Bounds on the magnetization curve of the spin-1/2 Heisenberg antiferromagnet on the bilayer prismatic pentagonal lattice, J = (1, 1, 1, 1, 1)

Spins 1/2 sit on the infinite bilayer prismatic pentagonal lattice. Its 2D cell has six sites (A1, A2, B1 to B4), and B3(−1,0) is B3 shifted by (−1,0) cells. Each cell's 13 bonds form five symmetry classes:
class 1, J₁ = 1: B1–B3, B1–B3(−1,0), B2–B4, B2–B4(−1,0) (in a layer, making chains)
class 2, J₂ = 1: A1–B2, A1–B4(0,−1), A2–B1, A2–B3(0,−1) (in a layer, making three-site paths)
class 3, J₃ = 1: A1–A1(1,0), A2–A2(1,0) (in a layer, making chains)
class 4, J₄ = 1: B1–B2, B3–B4 (rungs, making dimers)
class 5, J₅ = 1: A1–A2 (rungs, making dimers)
H = Σ J Sᵢ·Sⱼ − h Σ Sᶻᵢ counts each bond once, with ħ = 1. Bound the ground-state energy per site e at every h ≥ 0, and the field h* at which all spins become polarized.

Decimal bounds and ranges are rounded outwards (lower ends down, upper ends up). Gaps and the trial energy's size come from the rounded bounds.

Let c₁, c₂, c₃, c₄, c₅ be the mean of ⟨S·S⟩ over each class, and m that of ⟨Sᶻ⟩, which by site letter is m = (1/3)m(A) + (2/3)m(B). Then e = (2/3)c₁ + (2/3)c₂ + (1/3)c₃ + (1/3)c₄ + (1/6)c₅ − hm. A piece with total spin T has Tᶻ ≤ T, so any rising line under its levels, plotted against T, is an operator inequality in Tᶻ. Averaged over the piece's symmetry copies, it holds for these means in any state. S₁, S₂, … are a piece's spins as listed, and a sum of spins shares its letter with its quantum number.

The bond B1–B3 has levels −3/4, 1/4 at T = 0, 1, so c₁ ≥ max[−3/4, 2m(B) − 3/4].
The bond A1–B2 likewise gives c₂ ≥ max[−3/4, m(A) + m(B) − 3/4].
The bond A1–A1(1,0) likewise gives c₃ ≥ max[−3/4, 2m(A) − 3/4].
The bond B1–B2 likewise gives c₄ ≥ max[−3/4, 2m(B) − 3/4].
The bond A1–A2 likewise gives c₅ ≥ max[−3/4, 2m(A) − 3/4].
(a) On the four-arm star {B1, A2, B2, B3, B3(−1,0)}, K = S₂+S₃+S₄+S₅ and T = S₁+K give S₁·K = (1/2)T(T+1) − (1/2)K(K+1) − 3/8. Its lowest level for each T is −1, −3/2, 1 at T = 1/2, 3/2, 5/2, and Tᶻ averages to m(A) + 4m(B). So
  2c₁ + c₂ + c₄ ≥ max[−3/2, (5/2)m(A) + 10m(B) − 21/4].
(b) On the five-arm star {A1, A2, B2, A1(1,0), A1(−1,0), B4(0,−1)}, K = S₂+…+S₆ and T = S₁+K give S₁·K = (1/2)T(T+1) − (1/2)K(K+1) − 3/8. Its lowest level for each T is −3/4, −5/4, −7/4, 5/4 at T = 0, 1, 2, 3, and Tᶻ averages to 4m(A) + 2m(B). So
  2c₂ + 2c₃ + c₅ ≥ max[−7/4, 12m(A) + 6m(B) − 31/4].
(c) On the two-arm star {A1, B2, B4(0,−1)}, K = S₂+S₃ and T = S₁+K give S₁·K = (1/2)T(T+1) − (1/2)K(K+1) − 3/8. Its lowest level for each T is −1, 1/2 at T = 1/2, 3/2, and Tᶻ averages to m(A) + 2m(B). So
  2c₂ ≥ max[−1, (3/2)m(A) + 3m(B) − 7/4].

Minimizing e under these, with c₁ ≤ 1/4, c₂ ≤ 1/4, c₃ ≤ 1/4, c₄ ≤ 1/4, c₅ ≤ 1/4, |m(A)| ≤ 1/2 and |m(B)| ≤ 1/2, gives a broken line:
h | optimal c₁, c₂, c₃, c₄, c₅ | optimal m(A), m(B) | e ≥
0 to 27/7 | −41/108, −13/36, −37/108, −41/108, −37/108 | 11/54, 5/27 | −19/24 − (31/162)h
27/7 to 9/2 | −1/12, −1/4, −5/12, −1/12, −5/12 | 1/6, 1/3 | −11/24 − (5/18)h
above 9/2 | 1/4, 1/4, 1/4, 1/4, 1/4 | 1/2, 1/2 | 13/24 − (1/2)h
As e is concave in h, and its slope is at least −1/2, only the corners need proof, each by a positive combination of the inequalities:
  h = 0: e = (1/3)(2c₁ + c₂ + c₄) + (1/6)(2c₂ + 2c₃ + c₅) ≥ −1/2 − 7/24 = −19/24
  h = 27/7: e = (2/3)(c₁ − 2m(B)) + (4/7)(c₂ − m(A) − m(B)) + (5/21)(c₃ − 2m(A)) + (1/3)(c₄ − 2m(B)) + (5/42)(c₅ − 2m(A)) + (1/21)(2c₂ + 2c₃ + c₅) ≥ −1/2 − 3/7 − 5/28 − 1/4 − 5/56 − 1/12 = −257/168
  h = 9/2: e = (2/3)(c₁ − 2m(B)) + (1/3)(c₃ − 2m(A)) + (1/3)(c₄ − 2m(B)) + (1/6)(c₅ − 2m(A)) + (1/6)(4c₂ − 3m(A) − 6m(B)) ≥ −1/2 − 1/4 − 1/4 − 1/8 − 7/12 = −41/24

Trial states give upper bounds. In the cone state the spins have azimuth 0° at A1, 180° at A2, 0° at B1, 180° at B2, 120° at B3, 300° at B4, advancing by 240° and 120° per cell along the axes, and one polar angle θ. So e ≤ −(5/12) sin²θ + (13/24) cos²θ − (1/2)h cos θ, which is least at cos θ = (6/23)h, up to 1.
State 1 has all spins up: c₁ = 1/4, c₂ = 1/4, c₃ = 1/4, c₄ = 1/4, c₅ = 1/4 and m = 1/2, so e ≤ 13/24 − (1/2)h.

The pieces are added one at a time below. Gaps are relative to 0.416, the size of the trial energy at h = 0. The last column is what the inequalities allow once e is at most the trial energy, before that is rounded.
h | e ≥ from bonds | with (a) | with (b) | with (c) | e ≤ | gap | m over its saturated value
0 | −1.625 | −1.125 | −0.792 | −0.792 | −0.416 (cone) | 90% | ≤ 0.58
1 | −1.625 | −1.209 | −0.984 | −0.984 | −0.481 (cone) | 121% | ≤ 0.71
2 | −1.625 | −1.340 | −1.175 | −1.175 | −0.677 (cone) | 120% | ≤ 0.83
3 | −1.625 | −1.483 | −1.366 | −1.366 | −1.003 (cone) | 87% | 0.14 to 0.94
4 | −1.625 | −1.625 | −1.584 | −1.570 | −1.458 (state 1) | 27% | 0.33 to 1.00

Above h = 9/2 the lower bound equals the polarized state's energy, so h* ≤ 9/2. The cone is lower than that state up to h = 23/6. Small tilts εu, with u = 4, −4, 1, −1, 1, −1 on A1, A2, B1, B2, B3, B4 and reversed with each step along the first axis, do better. As Σ(uᵢ − uⱼ)² is 8, 100, 128, 8 and 64 by class, they change a cell's energy by ε²/2 times hΣSᵢuᵢ² − ΣJSᵢSⱼ(uᵢ − uⱼ)² = 18h − 77, which is negative for h < 77/18. So 4.277 ≤ h* ≤ 4.500.